Exactly solvable pieces for the SU(4) Heisenberg model on the line graph of the dice lattice, J = (2/3, 1/2, 1/2, 1)

SU(4) spins, each with four colours, sit on the infinite line graph of the dice lattice (a site on each of its bonds, with two sites joined if those bonds meet). Its 2D cell has six sites (A1 to A6), and A4(−1,1) is A4 shifted by (−1,1) cells. Each cell's 21 bonds form four symmetry classes:
class 1, J₁ = 2/3: A1–A4(−1,1), A1–A5(0,1), A2–A3(−1,1), A2–A6(−1,0), A3–A6(0,−1), A4–A5(1,0) (making triangles)
class 2, J₂ = 1/2: A1–A2, A1–A6, A2–A5, A3–A4, A3–A5, A4–A6 (making hexagons)
class 3, J₃ = 1/2: A1–A4, A1–A5, A2–A3, A2–A6, A3–A6, A4–A5 (making triangles)
class 4, J₄ = 1: A1–A3, A2–A4, A5–A6 (making dimers)
H = Σ J Pᵢⱼ counts each bond once, and Pᵢⱼ swaps two sites' colours. Bound the ground-state energy per site, e.

Decimal bounds are rounded outwards (lower ones down, upper ones up). Gaps and percentages come from the printed numbers.

Let pₖ be the mean of ⟨P⟩ over class k. The classes have 1, 1, 1 and 1/2 bonds per site, so e = (2/3)p₁ + (1/2)p₂ + (1/2)p₃ + (1/2)p₄. An operator inequality on a small piece, averaged over its symmetry copies, constrains p₁, p₂, p₃ and p₄ in any state. Minimizing e under such constraints gives a lower bound. A piece's sites are numbered as listed. The sum C of all swaps within a set equals Σ (column − row) over the boxes of its Young diagram, which has at most four rows, and subsets' diagrams combine by the Littlewood–Richardson rule. Diagrams are given by row lengths, in the order of the C terms.

Single bonds allow −1 ≤ p₁, p₂, p₃, p₄ ≤ 1, so e ≥ −13/6, with the optimum p = (−1, −1, −1, −1).

Stars.
(a) On the five-arm star {A1, A2, A3, A6, A5(0,1), A4(−1,1)}, P₁₂+P₁₃+P₁₄+P₁₅+P₁₆ = C(1…6) − C(2…6) has minimum −3, at [2,2,1,1] [2,2,1] (C = −5, −2) and [3,1³] [3,1,1] (C = −3, 0), and next −2, for example at [3,2,1] [3,2] (C = 0, 2). Its bonds 1–5, 1–6 (class 1), 1–2, 1–4 (class 2) and 1–3 (class 4) give 2p₁ + 2p₂ + p₄ ≥ −3, which the last optimum's −5 violates.
(b) The five-arm star {A1, A3, A4, A5, A5(0,1), A4(−1,1)} has the levels of (a). Its bonds 1–5, 1–6 (class 1), 1–3, 1–4 (class 3) and 1–2 (class 4) give 2p₁ + 2p₃ + p₄ ≥ −3, which the last optimum's −5 violates.
(c) On the seven-arm star {A1, A2, A3, A4, A5, A6, A5(0,1), A4(−1,1)}, P₁₂+P₁₃+P₁₄+P₁₅+P₁₆+P₁₇+P₁₈ = C(1…8) − C(2…8) has minimum −3, at [3,2,2,1] [3,2,2] (C = −4, −1), [3,3,1,1] [3,3,1] (C = −2, 1), [4,2,1,1] [4,2,1] (C = 0, 3) and others, and next −2. Its bonds 1–7, 1–8 (class 1), 1–2, 1–6 (class 2), 1–4, 1–5 (class 3) and 1–3 (class 4) give 2p₁ + 2p₂ + 2p₃ + p₄ ≥ −3, which the last optimum's −7 violates.
By p₄ ≥ −1, (a), (b) and (c), e = (1/6)p₄ + (1/12)(2p₁ + 2p₂ + p₄) + (1/12)(2p₁ + 2p₃ + p₄) + (1/6)(2p₁ + 2p₂ + 2p₃ + p₄) ≥ −1/6 − 1/4 − 1/4 − 1/2 = −7/6, now at p = (−1, 0, 0, −1).

Simplices.
(d) On the 6-site simplex {A1, A2, A3, A4, A5, A6}, the sum of the 15 swaps = C(1…6) has minimum −5, at [2,2,1,1], and next −3, for example at [2³]. Its six class-2, six class-3 and three class-4 bonds give 6p₂ + 6p₃ + 3p₄ ≥ −5, which the last optimum's −3 satisfies.
They gain nothing, as p = (−1, 0, 0, −1) still satisfies all 7 inequalities kept for these pieces. The others aren't listed here.

Complete multipartite pieces.
(e) On the complete bipartite graph of 2 + 4 sites {A1, A2, A3, A4, A5, A6}, P₁₃+P₁₄+P₁₅+P₁₆+P₂₃+P₂₄+P₂₅+P₂₆ = C(1…6) − C(3…6) − C(1,2) has minimum −4, at [2,2,1,1] [2,2] [1,1] (C = −5, 0, −1), [3,1³] [3,1] [1,1] (C = −3, 2, −1), [2,2,1,1] [2,1,1] [2] (C = −5, −2, 1) and others, and next −3. Its bonds 1–6, 2–5 (class 2), 1–4, 1–5, 2–3, 2–6 (class 3) and 1–3, 2–4 (class 4) give 2p₂ + 4p₃ + 2p₄ ≥ −4, which the last optimum's −2 satisfies.
They gain nothing, as p = (−1, 0, 0, −1) still satisfies all 15 inequalities kept for these pieces. The others aren't listed here.

Pieces with weighted inner bonds gain nothing, as p = (−1, 0, 0, −1) still satisfies all 305 inequalities kept for these pieces, which aren't listed here.

Trial states give upper bounds.
A group of n sites, antisymmetrized in n colours, has P = −1 inside. Between groups of n and m sites with s colours in common, ⟨P⟩ = s/(nm).
Colour {A1, A2, A4} with 1,2,3, {A3, A5, A6} with 2,3,4, {A1(0,1), A5(0,1), A6(0,1)} with 1,2,4 and {A2(0,1), A3(0,1), A4(0,1)} with 1,3,4, and repeat by (1,0) and (1,−2). Then p₁ = 2/9, p₂ = (4 × (−1) + 8 × 2/9)/12 = −5/27, p₃ = (4 × (−1) + 8 × 2/9)/12 = −5/27 and p₄ = (4 × (−1) + 2 × 2/9)/6 = −16/27, so e ≤ −1/3 < −0.3333.
Colour {A1, A2, A3, A4} with 1,2,3,4, {A5, A6, A1(0,1), A3(0,1)} with 1,2,3,4 and {A2(0,1), A4(0,1), A5(0,1), A6(0,1)} with 1,2,3,4, and repeat by (1,0) and (1,−2). Then p₁ = (−1 + 11 × 1/4)/12 = 7/48, p₂ = (4 × (−1) + 8 × 1/4)/12 = −1/6, p₃ = (4 × (−1) + 8 × 1/4)/12 = −1/6 and p₄ = −1, so e ≤ −41/72 < −0.5694.
Random colours have e = 13/24, and the second state gains 10/9 on that.

Each row keeps the pieces above it, except in the last column. Gaps run from the exact fractions above to the −41/72 of the second state, relative to that gain.
pieces added | inequalities kept for these pieces (the strongest for each left side) | e ≥ | gap | e ≥ from these and single bonds
single bonds | 8 | −2.1667 | 144% | −2.1667
stars | 36 | −1.1667 | 54% | −1.1667
simplices | 7 | −1.1667 | 54% | −1.3334
complete multipartite pieces | 15 | −1.1667 | 54% | −1.5000
pieces with weighted inner bonds | 305 | −1.1667 | 54% | −1.2739
The last column also rests on:
  4p₂ + 2p₃ + 2p₄ ≥ −4, from equal weights on the complete bipartite graph of 2 + 4 sites {A1, A4, A2, A3, A5, A6}
  9p₁ + 28p₂ + 28p₃ + 14p₄ ≥ −29, from weights 6 (1–2, 1–3, 1–4, 1–5, 1–6, 1–7, 1–8), 4 (4–5, 4–6, 4–7, 4–8, 5–6, 5–7, 5–8, 6–7, 6–8, 7–8) and −3 (2–3) on the 8-site piece {A1, A5(0,1), A4(−1,1), A2, A3, A4, A5, A6}
  for simplices, e = (2/3)p₁ + (1/4)p₄ + (1/12)(6p₂ + 6p₃ + 3p₄) ≥ −2/3 − 1/4 − 5/12 = −4/3
  for complete multipartite pieces, e = (2/3)p₁ + (1/6)p₄ + (1/12)(2p₂ + 4p₃ + 2p₄) + (1/12)(4p₂ + 2p₃ + 2p₄) ≥ −2/3 − 1/6 − 1/3 − 1/3 = −3/2
  for pieces with weighted inner bonds, e = (85/168)p₁ + (1/4)p₄ + (1/56)(9p₁ + 28p₂ + 28p₃ + 14p₄) ≥ −85/168 − 1/4 − 29/56 = −107/84
Of the inequalities kept in all rows together, 356 aren't printed above, as no bound in the table needs them.

So −1.1667 ≤ e ≤ −0.5694. The second state leaves slack 0 in p₄ ≥ −1, 47/24 in (a), 47/24 in (b) and 13/8 in (c). Multiplied by 1/6, 1/12, 1/12 and 1/6, that is 0%, 27%, 27% and 45% of the gap of 43/72 (99% in all, owing to rounding). With e ≤ −41/72, single bonds and the lettered inequalities force p₁ ≤ 0.146.

Varying J₂ alone also uses:
  4p₂ − p₃ ≥ −3, from weights 2 (1–2, 1–3) and −1 (2–3) on the triangle {A1, A2, A6}
  9p₁ + 28p₂ + 28p₃ + 14p₄ ≥ −29, as above
The bound is then a broken line:
J₂ | optimal p | e ≥
0 to 2/3 | (−1, 0, 0, −1) | −7/6
2/3 to 1 | (−13/19, −6/19, 0, −1) | −109/114 − (6/19)J₂
1 to 2 | (−13/19, −3/4, 0, −5/38) | −119/228 − (3/4)J₂